Casimir inequalities for the spin-1 Heisenberg twisted AB₂ chain

Each cell n ∈ ℤ has spins aₙ, bₙ and cₙ of length 1 (ħ = 1), and

H = Σₙ [−2 (aₙ·bₙ + cₙ·aₙ₊₁) + aₙ·cₙ + bₙ·aₙ₊₁].

Bound the ground-state energy per cell, e, in exact rationals by adding angular momenta.

Bounds and percentage ranges are rounded outwards (lower ends down, upper ends up). The gap and percentages come from the printed bounds.

Averaged over n, let x = ⟨aₙ·bₙ + cₙ·aₙ₊₁⟩/2 and y = ⟨aₙ·cₙ + bₙ·aₙ₊₁⟩/2, so that e = −4x + 2y. A block here is two groups of spins, with one coupling inside each and one between them. The pairs in a group of total length A add up to [A(A + 1) − Σs(s + 1)]/2, and groups of lengths A ≥ B have a scalar product in [−B(A + 1), AB]. A block's lowest level, averaged over its images under the lattice's symmetries, is a linear inequality on the means, and a linear program combines these.

Single bonds give x ≤ 1 and y ≥ −2, so e ≥ −4 − 4 = −8.

Blocks of three spins:
- a₂·(b₁ + c₂) ≥ −1×(2 + 1), so y ≥ −3/2 (the last optimum had −2).
Then e = −4x + 2y ≥ −4 − 3 = −7. An optimal point is x = 1, y = −3/2. Such blocks of four, five or six gain nothing in x and y alone.

All two-group blocks of up to six among seven consecutive spins (ordered a₁, b₁, c₁, a₂, …), with 12 unknowns, stay at −7.

From above, take products of blocks in which two groups at full length are coupled to their least total spin. The projection theorem gives the moments, and a bond between blocks has their product. Periods of 1, 2 and 3 cells were searched.
- Single spins, repeated every two cells: point a₁, b₁, c₂ up and c₁, a₂, b₂ down. Then x = 1 and y = −1, so e ≤ −6.
- Pairs: nothing lower was found.
- Up to five spins: nothing lower was found.

Numerically, weighted clusters of 8 spins certify e ≥ −6.599 (0.3 s for the best cluster tried), and a matrix-product state of bond dimension 32 certifies e ≤ −6.470 (2 s). The gap between the rational bounds −7 and −6 is 1.00, about 15% of |e| ≈ 6.470. By the numerical bounds, the rational lower bound's own error is 40 to 53% of that gap.

The matrix-product state has x = 0.963 and y = −1.309 (uncertified). Its excess over −7 is the sum of each inequality's slack times its multiplier:

inequality | slack | multiplier | product
x ≤ 1 | 0.037 | 4 | 0.148
y ≥ −3/2 | 0.191 | 2 | 0.382

These products, from the rounded means, add up to 0.530.